Electrons at fillings 1/6, 1/3 and 4/9 of a Landau level that is 75% n = 1 and 25% n = 0, between two metal gates

Spin-polarized electrons on the infinite plane are confined to a Landau level that is 75% n = 1 and 25% n = 0, with ν particles per flux quantum. Lengths are in magnetic lengths ℓ, and energies in e²/ℓ. Metal planes lie at distance 1.5 on both sides. The pair potential is v(r) = Σⱼ (−1)ʲ/√(r² + 9j²), summed over all integers j, with transform v̂(k) = 2π tanh(1.5k)/k. The level's form factor is F = 1 − (3/8)x, with x = k². We bound ε, the least interaction energy per particle less the uniform mean field, in this projected model.

Bounds are rounded outwards: lower ones and their terms down, and upper ones (the trial states' energies) up. Gaps and percentages come from the printed numbers.

The guiding centres Rⱼ have a structure factor s = ⟨|Σⱼ exp(ik·Rⱼ)|²⟩/N ≥ 0, averaged over angles and without the mean density's peak. Write x = k² and [f] = ∫s f exp(−x/2) dx. A particle has on average aₘ = 2ν − 2(−1)ᵐ + [Lₘ] ≥ 0 partners of relative angular momentum m, with Laguerre's Lₘ(x). The statistics make aₘ = 0 for even m. With U = (1 − (3/8)x)² v̂/(4π), ε = ε₀ + [U]/2, where ε₀ = −½∫U exp(−x/2) dx = −0.24076, rounded down. Since s ≥ 0, any W ≤ U has [W] ≤ [U]. A certificate is a W whose moment the constraints bound from below. Interval arithmetic proves each inequality for all x > 0.

Those are the pair constraints. For three-fermion operators O, ⟨O†O + OO†⟩ ≥ 0 gives matrix conditions on the same unknowns. T2 is for a pair with odd m and a hole with angular momentum j about it, up to some m + j. Its diagonal is aₘ/4 + [ψ] ≥ 1, where ψ = 2(i!/(i + l)!) xˡ Lᵢ⁽ˡ⁾(x)² exp(−x/2), i = min(m, j) and l = |m − j|. T1 is for three particles, up to some total angular momentum, and starts with 3a₁ + a₃ ≥ 16 − 16/(3ν).

ν = 1/6.
W = 0.211L₀ + 0.103L₁ + 0.084L₂ + 0.018L₃ = 0.416 − 0.325x + 0.138x²/2 − 0.018x³/6 ≤ U

x | 0.5 | 1 | 1.6 | 4 | 7.4 | 10 | 15
U | 0.3669 | 0.1768 | 0.0605 | 0.0622 | 0.5788 | 1.196 | 2.761
W | 0.2704 | 0.1570 | 0.0604 | 0.0280 | 0.5738 | 1.066 | 0.9410

So [W] = 0.348 − 0.832ν + 0.103a₁ + 0.018a₃, and ε ≥ −0.24076 + 0.10466 = −0.13610.

ν = 1/3. Use T2 for m = 1 and j = 2, with ψ = x(2 − x)² exp(−x/2). The optimum with pair constraints alone violates it, with a₁/4 + [ψ] = 0.851.
W = 0.1444L₀ + 0.065825L₁ + 0.0568L₂ + 0.0047L₃ + 0.0209ψ = 0.271725 − 0.193525x + 0.0709x²/2 − 0.0047x³/6 + 0.0209ψ ≤ U

x | 0.5 | 1 | 2.4 | 4 | 5.7 | 12.5
U | 0.3669 | 0.1768 | 0.0032 | 0.0622 | 0.2706 | 1.923
W | 0.2020 | 0.1255 | 0.0030 | 0.0599 | 0.2697 | 1.917

So [W] = 0.28225 − 0.54345ν + 0.0606a₁ + 0.0047a₃ + 0.0209(a₁/4 + [ψ] − 1), and ε ≥ −0.24076 + 0.05055 = −0.19021.

ν = 4/9.
W = 0.1385L₀ + 0.0571L₁ + 0.0647L₂ + 0.0123L₃ = 0.2726 − 0.2234x + 0.1016x²/2 − 0.0123x³/6 ≤ U

x | 0.5 | 1 | 2 | 3 | 4 | 6 | 10 | 15
U | 0.3669 | 0.1768 | 0.0215 | 0.0045 | 0.0622 | 0.3185 | 1.196 | 2.761
W | 0.1733 | 0.0980 | 0.0126 | 0.0043 | 0.0606 | 0.3182 | 1.069 | 1.433

So [W] ≥ 0.07448 + 0.0202a₁ + 0.0123(3a₁ + a₃ − 4), and ε ≥ −0.24076 + 0.03724 = −0.20352.

Upper bounds come from Hartree–Fock states. Uniform occupation gives νε₀, and each density wave adds its direct energy less its exchange. Laughlin's 1/p state has aₘ = 0 for m < p, so its energy is at most the largest that the constraints then allow. Each crystal starts as named and is iterated towards self-consistency, which changes its pattern where marked.

State | ν = 1/6 | ν = 1/3 | ν = 4/9
uniform occupation | −0.0401 | −0.0802 | −0.1070
stripes | −0.0958 (period 4.9) | −0.1442 (period 4.3) | −0.1639 (period 4.2)
triangular Wigner crystal | −0.1137 | −0.1598 | −0.1703
triangular crystal of 2-particle bubbles | −0.1045 (relaxed to a honeycomb) | −0.1311 | −0.1620
Laughlin fluid | −0.0855 (1/5 with quasiholes) | −0.1399 (1/3) | –
triangular crystal of 3-particle bubbles | – | −0.0947 | −0.1426
domains of Laughlin's 1/3 and 2/3 | – | – | −0.1235

Optimized lower bounds follow, first from the pair constraints up to a given m, and last with one group of them left out.

Constraints | ν = 1/6 | ν = 1/3 | ν = 4/9 | Time
s ≥ 0 alone | −0.2408 | −0.2408 | −0.2408 | –
m ≤ 1 | −0.2382 | −0.2408 | −0.2408 | 0.03 s
m ≤ 3 | −0.1355 | −0.1932 | −0.2122 | 0.04 s
m ≤ 5 | −0.1223 | −0.1932 | −0.2070 | 0.04 s
m ≤ 7 | −0.1194 | −0.1932 | −0.2068 | 0.06 s
m ≤ 11 | −0.1189 | −0.1914 | −0.2060 | 0.08 s
m ≤ 15 | −0.1188 | −0.1906 | −0.2060 | 0.08 s
m ≤ 19 | −0.1188 | −0.1905 | −0.2060 | 0.09 s
pairs and T1 to 15 | −0.1188 | −0.1905 | −0.1993 | 0.2 s
pairs and T2 to 4 | −0.1188 | −0.1883 | −0.2050 | 0.1 s
pairs and T2 to 10 | −0.1187 | −0.1800 | −0.1934 | 0.2 s
pairs and T1 to 15 and T2 to 16 | −0.1186 | −0.1790 | −0.1926 | 1.2 s
m ≤ 19 without the statistics' zeros | −0.1188 | −0.1926 | −0.2098 | –
m ≤ 19 without aₘ ≥ 0 | −0.1900 | −0.2001 | −0.2069 | –

With gaps relative to the best trial state's gain over uniform occupation:
At ν = 1/6, −0.1186 ≤ ε ≤ −0.1137 (6.7%); T1 and T2 close 3.9% of the gap that pairs leave.
At ν = 1/3, −0.1790 ≤ ε ≤ −0.1598 (24%); T1 and T2 close 37% of the gap that pairs leave.
At ν = 4/9, −0.1926 ≤ ε ≤ −0.1703 (35%); T1 and T2 close 38% of the gap that pairs leave.

The first amplitudes at the relaxations' optima are uncertified, and 0 means under 0.0005.

m | 1 | 3 | 5 | 7
pseudopotential Vₘ | 0.166 | 0.0558 | 0.0178 | 0.00728
ν = 1/6: aₘ with pair constraints | 0 | 0 | 0 | 0
with T1 and T2 | 0 | 0 | 0 | 0
in the best trial state | 0.002 | 0.05 | 0.29 | 0.81
ν = 1/3: aₘ with pair constraints | 0 | 0.38 | 4.96 | 0.89
with T1 and T2 | 0 | 1.44 | 2.46 | 1.39
in the best trial state | 0.28 | 1.40 | 2.08 | 1.52
ν = 4/9: aₘ with pair constraints | 0 | 3.39 | 3.17 | 0
with T1 and T2 | 0.38 | 2.85 | 2.17 | 1.26
in the best trial state | 0.83 | 2.31 | 2.05 | 1.29